Cutting an acyclic C₁₂H₁₄ hydrocarbon into fragments: lower bounds in the Hubbard model

The molecule is C₁₂H₁₄, with the SMILES C=CC(=C)C(C=C)=C(C=C)C=C. Its 12 carbons, numbered in that order, have one π orbital each, and the 11 bonds are 1–2–3–4, 5–6–7, 8–9–10, 11–12, 3–5, 5–8 and 8–11. The Hamiltonian is H = −Σ tᵢⱼhᵢⱼ + U Σ nᵢ↑nᵢ↓, where hᵢⱼ = Σσ (c†ᵢσ cⱼσ + h.c.) hops along a bond. The hopping tᵢⱼ is 0.9 on 2–3, 3–5, 5–6, 8–9 and 8–11, and 1.1 on the other bonds, with U = 3.

We bound E₀, the lowest energy of this finite lattice model with 12 π electrons, using interacting pieces of at most six atoms.

Bounds are rounded outwards (lower ones down, upper ones up). Gaps and percentages come from the printed numbers.

From above, the best determinant found, which breaks spin symmetry with |n↑ − n↓| up to 0.75, gives −6.744 and a Lanczos vector of spin 0 over 853,776 determinants gives E₀ ≤ −8.291, with a hopping energy of −12.9. For a lower bound, put xᵢ = nᵢ − 1 and qᵢ = xᵢ²/2. Since Σxᵢ = 0, the on-site terms equal 3Σqᵢ. If H is cut into pieces, E₀ is at least the sum of their lowest eigenvalues, each taken over all electron numbers N and spins S (Anderson's bound).

Start with the bonds. Each term is shared equally among those of the 11 pieces that contain it. Like pieces share a row.

piece | how many | N, S | energy ≥
−1.1h₁₂ + 3q₁ + 1.5q₂ | 4 | 2, 0 | −1.34596
−0.9h₂₃ + 1.5q₂ + q₃ | 4 | 2, 0 | −1.28042
−1.1h₃₄ + q₃ + 3q₄ | 1 | 2, 0 | −1.41661
−0.9h₃₅ + q₃ + q₅ | 1 | 2, 0 | −1.36816
−1.1h₅₈ + q₅ + q₈ | 1 | 2, 0 | −1.75611

So E₀ ≥ −4×1.34596 − 4×1.28042 − 1.41661 − 1.36816 − 1.75611 = −15.04640. The pieces' ground states disagree: ⟨q₃⟩ is 0.147 in {3, 4} but 0.183 in {3, 5} (the symmetry-averaged trial state has 0.145). Moving a little of a term to the piece where it contributes the higher energy raises the sum.

The next table tunes the shares, then adds a free-electron piece that spans the whole graph (its minimum is −Σ|one-electron levels|), and then lets overlapping pieces trade terms Sᵢ·Sⱼ, xᵢxⱼ and longer hops that cancel in the sum. A piece that lies inside a larger one is dropped.

pieces | how many | atoms in each | equal | tuned | free piece | trades | gap/hopping energy | seconds
bonds | 11 | 2 | −15.047 | −14.956 | −11.504 | −11.504 | 25% | 1.2
stars (an atom and its neighbours) | 7 | 3–4 | −9.895 | −8.746 | −8.746 | −8.734 | 3.4% | 1.6
connected triples | 13 | 3 | −11.003 | −9.390 | −9.325 | −9.308 | 7.9% | 2.1
connected sets of four | 19 | 4 | −11.128 | −8.746 | −8.746 | −8.683 | 3.0% | 11
bonds with all their neighbours | 6 | 5–6 | −10.091 | −8.606 | −8.606 | −8.558 | 2.1% | 19

For the bonds with all their neighbours, the three steps remove 83%, 0% and 3% of the equal shares' gap.

Here is a whole certificate on the bonds with all their neighbours, with the shares from the column “tuned” rounded. One piece is left with no terms. Copies are images under the symmetry (9↔11, 10↔12). A piece's slack is its mean in the symmetry-averaged trial state less its bound.

piece | copies | N, S | energy ≥ | slack
−1.1h₁₂ − 0.7h₂₃ − 0.6h₃₄ − 0.3h₃₅ + 3(q₁ + q₂) + 1.75q₃ + 1.65q₄ − 0.05q₅ | 1 | 5, 1/2 | −2.102 | 0.016
−0.2(h₂₃ + h₅₈) − 0.5h₃₄ − 0.4h₃₅ − 0.1h₅₆ + 1.25q₃ + 1.35q₄ + 0.95q₅ | 1 | tie, 5 to 7 electrons | −1.038 | 0.064
−0.2h₃₅ − 0.8h₅₆ − 0.4h₅₈ − 1.1h₆₇ + 1.8q₅ + 3(q₆ + q₇) + 0.3q₈ | 1 | 5, 1/2 | −1.959 | 0.098
−0.25h₅₈ − 0.75h₈₉ − 0.15h₈,₁₁ − 1.1h₉,₁₀ + 0.15q₅ + 1.35q₈ + 3(q₉ + q₁₀) | 2 | 5, 1/2 | −1.759 | 0.074

So E₀ ≥ −2.102 − 1.038 − 1.959 − 2×1.759 = −8.617. The slacks of all copies add up to 0.326, which is this certificate's gap, and 45% of that lies in the piece on {5, 8, 9, 10, 11} and its image. The best entry in the table of all the cuts gives −8.558 ≤ E₀ ≤ −8.291.